Handy–Bessis bounds for the asymmetric triple well x⁶ + 0.25x⁵ − 2x⁴ + 0.25x²

A particle on the whole line has H = p² + V, with V = x⁶ + 0.25x⁵ − 2x⁴ + 0.25x² and ħ = 2m = 1. V has a local minimum of −1.44 at x ≈ −1.24; a local minimum of −0.503 at x ≈ 1.02; a local minimum of 0 at x = 0; a local maximum of 0.00781 at x ≈ −0.251; a local maximum of 0.00837 at x ≈ 0.262. Bound the lowest level, E₀.

Bounds, including derived ones, are rounded outwards (lower ones down, upper ones up). Widths come from the printed numbers.

The lowest state has no node, so μₜ = ∫xᵗψ dx are the moments of a positive measure. For a test function h, (H − E)h = R with
  R = −h″ + (x⁶ + 0.25x⁵ − 2x⁴ + 0.25x² − E)h.
At E = E₀, ∫Rψ dx = 0. Taking h = xᵗ gives
  μₜ₊₆ + 0.25μₜ₊₅ − 2μₜ₊₄ + 0.25μₜ₊₂ − Eμₜ − t(t − 1)μₜ₋₂ = 0
With μ₀ = 1, in terms of E, μ₁, μ₂, μ₃, μ₄ and μ₅,
  μ₆ = E − 0.25μ₂ + 2μ₄ − 0.25μ₅
  μ₇ = (−4E + 16Eμ₁ + μ₂ − 4μ₃ − 8μ₄ + 33μ₅)/16
  μ₈ = (128 + 132E − 16Eμ₁ − 33μ₂ + 64Eμ₂ + 4μ₃ + 248μ₄ − 65μ₅)/64
  μ₉ = (−128 − 260E + 1536μ₁ + 528Eμ₁ + 65μ₂ − 64Eμ₂ − 132μ₃ + 256Eμ₃ − 504μ₄ + 1057μ₅)/256

Their Hankel matrix must be positive. For instance,
  μ₄μ₆ − μ₅² = Eμ₄ − 0.25μ₂μ₄ + 2μ₄² − 0.25μ₄μ₅ − μ₅² ≥ 0
Where that fails, some h has R > 0, which the integral above forbids at E₀. At E = 0,
  h = x⁶ − 6x⁴ + 3x³ − 2x² − 12x + 49
  h″ = 30x⁴ − 72x² + 18x − 4
  R = x¹² + 0.25x¹¹ − 8x¹⁰ + 1.5x⁹ + 11x⁸ − 18.5x⁷ + 48.5x⁶ + 37x⁵ − 128.5x⁴ − 3x³ + 84.25x² − 18x + 4
R is positive, with minimum 1.7 at x ≈ −1.22. As h > 0 too, the local energy E + R/h exceeds E, and E₀ > 0 (Barta).
At E = 1.2,
  h = x⁶ − 20x⁴ + 150x² − 270
  h″ = 30x⁴ − 240x² + 300
  R = x¹² + 0.25x¹¹ − 22x¹⁰ − 5x⁹ + 190.25x⁸ + 37.5x⁷ − 576.2x⁶ − 67.5x⁵ + 571.5x⁴ − 7.5x² + 24
R is positive, with minimum 24 at x ≈ 0.0819. Here h changes sign at x ≈ ±1.60. Kept only where h < 0, so that hR < 0, the test function is a trial state of energy below E, so E₀ < 1.2.
The table has the best bounds found as more moments are used, each with an exactly checked h. Diagonalization guides the search for E. The interval's width is relative to the first excitation energy, E₁ − E₀ ≈ 1.90.

moments up to | matrix size | E₀ | width | seconds
x⁶ | 4 | ≥ −1.45 | — | 0.02
x⁸ | 5 | ≥ −1.45 | — | 0.02
x¹⁰ | 6 | ≥ −0.89 | — | 0.02
x¹² | 7 | [0.10, 0.96] | 0.45 | 0.03
x¹⁴ | 8 | [0.17, 0.72] | 0.29 | 0.04
x¹⁶ | 9 | [0.18, 0.57] | 0.21 | 0.06
x²⁰ | 11 | [0.430, 0.484] | 0.028 | 0.1
x²⁴ | 13 | [0.4474, 0.458] | 0.0056 | 0.1
x²⁸ | 15 | [0.4499, 0.4524] | 0.0013 | 0.2
x³² | 17 | [0.45173, 0.45215] | 2.2×10⁻⁴ | 0.2
x⁴⁰ | 21 | [0.451838, 0.4518475] | 5.0×10⁻⁶ | 0.5

Any positive factor may multiply both the measure and the test function, which changes the recursion. With moments up to x²⁰, and factors scaled to the diagonalized state's size:

factor | E₀ | width
exp(−0.2x²) | [0.439, 0.490] | 0.027
exp(−0.5x²) | [0.435, 0.466] | 0.016
exp(−x²) | [0.435, 0.461] | 0.014
exp(−0.07x⁴) | [0.4486, 0.4562] | 0.0040
exp(−0.2x⁴) | [0.4475, 0.4534] | 0.0031
exp(−0.5x⁴) | ≤ 0.493 | —

With the factor exp(−0.2x⁴),
  R = −h″ + 1.6x³h′ + (0.36x⁶ + 0.25x⁵ − 2x⁴ + 2.65x² − E)h
  0.36μₜ₊₆ + 0.25μₜ₊₅ − 2μₜ₊₄ + 0.05(32t + 53)μₜ₊₂ − Eμₜ − t(t − 1)μₜ₋₂ = 0
At E = 0.4,
  h = x⁸ + x⁷ − 10x⁶ − 7x⁵ + 40x⁴ + 4x³ − 48x² − 47x + 239.4
  h′ = 8x⁷ + 7x⁶ − 60x⁵ − 35x⁴ + 160x³ + 12x² − 96x − 47
  h″ = 56x⁶ + 42x⁵ − 300x⁴ − 140x³ + 480x² + 24x − 96
  R = 0.36x¹⁴ + 0.61x¹³ − 5.35x¹² − 7.02x¹¹ + 48.1x¹⁰ + 39.29x⁹ − 219.18x⁸ − 111.87x⁷ + 480.434x⁶ + 144.45x⁵ − 475.6x⁴ − 61.35x³ + 173.61x² − 5.2x + 0.24
R is positive, with minimum 0.20 at x ≈ 0.0151. Also h > 0, so E₀ > 0.4.
At E = 0.6,
  h = x⁶ + 0.5x⁵ − 6x⁴ + 9x² + 10x − 40
  h′ = 6x⁵ + 2.5x⁴ − 24x³ + 18x + 10
  h″ = 30x⁴ + 10x³ − 72x² + 18
  R = 0.36x¹² + 0.43x¹¹ − 4.035x¹⁰ − 2.5x⁹ + 27.49x⁸ + 11.175x⁷ − 84.8x⁶ − 30.3x⁵ + 106.25x⁴ + 32.5x³ − 39.4x² − 6x + 6
R is positive, with minimum 0.69 at x ≈ −0.620. Here h changes sign at x ≈ −2.72 and 2.00, so E₀ < 0.6.

moments up to | E₀ with this factor | width | seconds
x⁶ | ≥ −6.59 | — | 0.02
x⁸ | [−0.47, 1.05] | 0.80 | 0.03
x¹⁰ | [0.22, 1.04] | 0.43 | 0.04
x¹² | [0.22, 0.55] | 0.17 | 0.04
x¹⁴ | [0.417, 0.55] | 0.070 | 0.05
x¹⁶ | [0.417, 0.465] | 0.025 | 0.05
x²⁰ | [0.4475, 0.4534] | 0.0031 | 0.08
x²⁴ | [0.45135, 0.45201] | 3.5×10⁻⁴ | 0.1
x²⁸ | [0.45179, 0.451861] | 3.7×10⁻⁵ | 0.2
x³² | [0.451839, 0.4518459] | 3.6×10⁻⁶ | 0.2
x⁴⁰ | [0.45184418, 0.45184425] | 3.7×10⁻⁸ | 0.5

Perturbation theory about the oscillator 4x², whose lowest state is exp(−x²), multiplies that state by 1 + h₁ + h₂ + …, with
  h₁ = (−60x + 1035x² − 40x³ + 90x⁴ − 24x⁵ − 80x⁶)/1920
Its partial sums, of the terms as rounded, compare with the best bounds on E₀ as follows.

order | energy term | sum | (sum − nearer bound)/(E₁ − E₀)
0 and 1 | 59/64 ≈ 0.9219 | 0.9219 | 0.25
2 | ≈ −0.2744 | 0.6475 | 0.10
3 | ≈ −0.0904 | 0.5571 | 0.055
4 | ≈ −0.1878 | 0.3693 | −0.043
5 | ≈ 1.4894 | 1.8587 | 0.74
6 | ≈ −22.6325 | −20.7738 | −11

Let E* be the lowest level for V = x⁶ + 0.25x⁵ − 2x⁴ + 0.125x². With test functions exp(−0.2x⁴) h,
  R = −h″ + 1.6x³h′ + (0.36x⁶ + 0.25x⁵ − 2x⁴ + 2.525x² − E)h
  0.36μₜ₊₆ + 0.25μₜ₊₅ − 2μₜ₊₄ + 0.025(64t + 101)μₜ₊₂ − Eμₜ − t(t − 1)μₜ₋₂ = 0
  μ₆ = (200E − 505μ₂ + 400μ₄ − 50μ₅)/72
  μ₇ = (−5000E + 7200Eμ₁ + 12625μ₂ − 29700μ₃ − 10000μ₄ + 15650μ₅)/2592
  μ₈ = (518400 + 1565000E − 180000Eμ₁ − 3951625μ₂ + 259200Eμ₂ + 742500μ₃ + 1646080μ₄ − 751250μ₅)/93312
At E = 0.1,
  h = x⁴ − x³ − x² − x + 14
  h′ = 4x³ − 3x² − 2x − 1
  h″ = 12x² − 6x − 2
  R = 0.36x¹⁰ − 0.11x⁹ − 2.61x⁸ + 1.39x⁷ + 15.715x⁶ − 1.825x⁵ − 33.825x⁴ − 4.025x³ + 23.45x² + 6.1x + 0.6
R is positive, with minimum 0.20 at x ≈ −0.132. Also h > 0, so E* > 0.1.
At E = 0.5,
  h = x⁶ + 0.6x⁵ − 5x⁴ + 6x² + 9x − 35
  h′ = 6x⁵ + 3x⁴ − 20x³ + 12x + 9
  h″ = 30x⁴ + 12x³ − 60x² + 12
  R = 0.36x¹² + 0.466x¹¹ − 3.65x¹⁰ − 2.45x⁹ + 24.285x⁸ + 11.055x⁷ − 67.475x⁶ − 27.05x⁵ + 76.85x⁴ + 25.125x³ − 31.375x² − 4.5x + 5.5
R is positive, with minimum 0.20 at x ≈ −0.698. Here h changes sign at x ≈ −2.63 and 1.89, so E* < 0.5.
Moments up to x⁴⁰ put E* in [0.38175296, 0.38175302], and E* − E₀ in [−0.07009129, −0.07009116].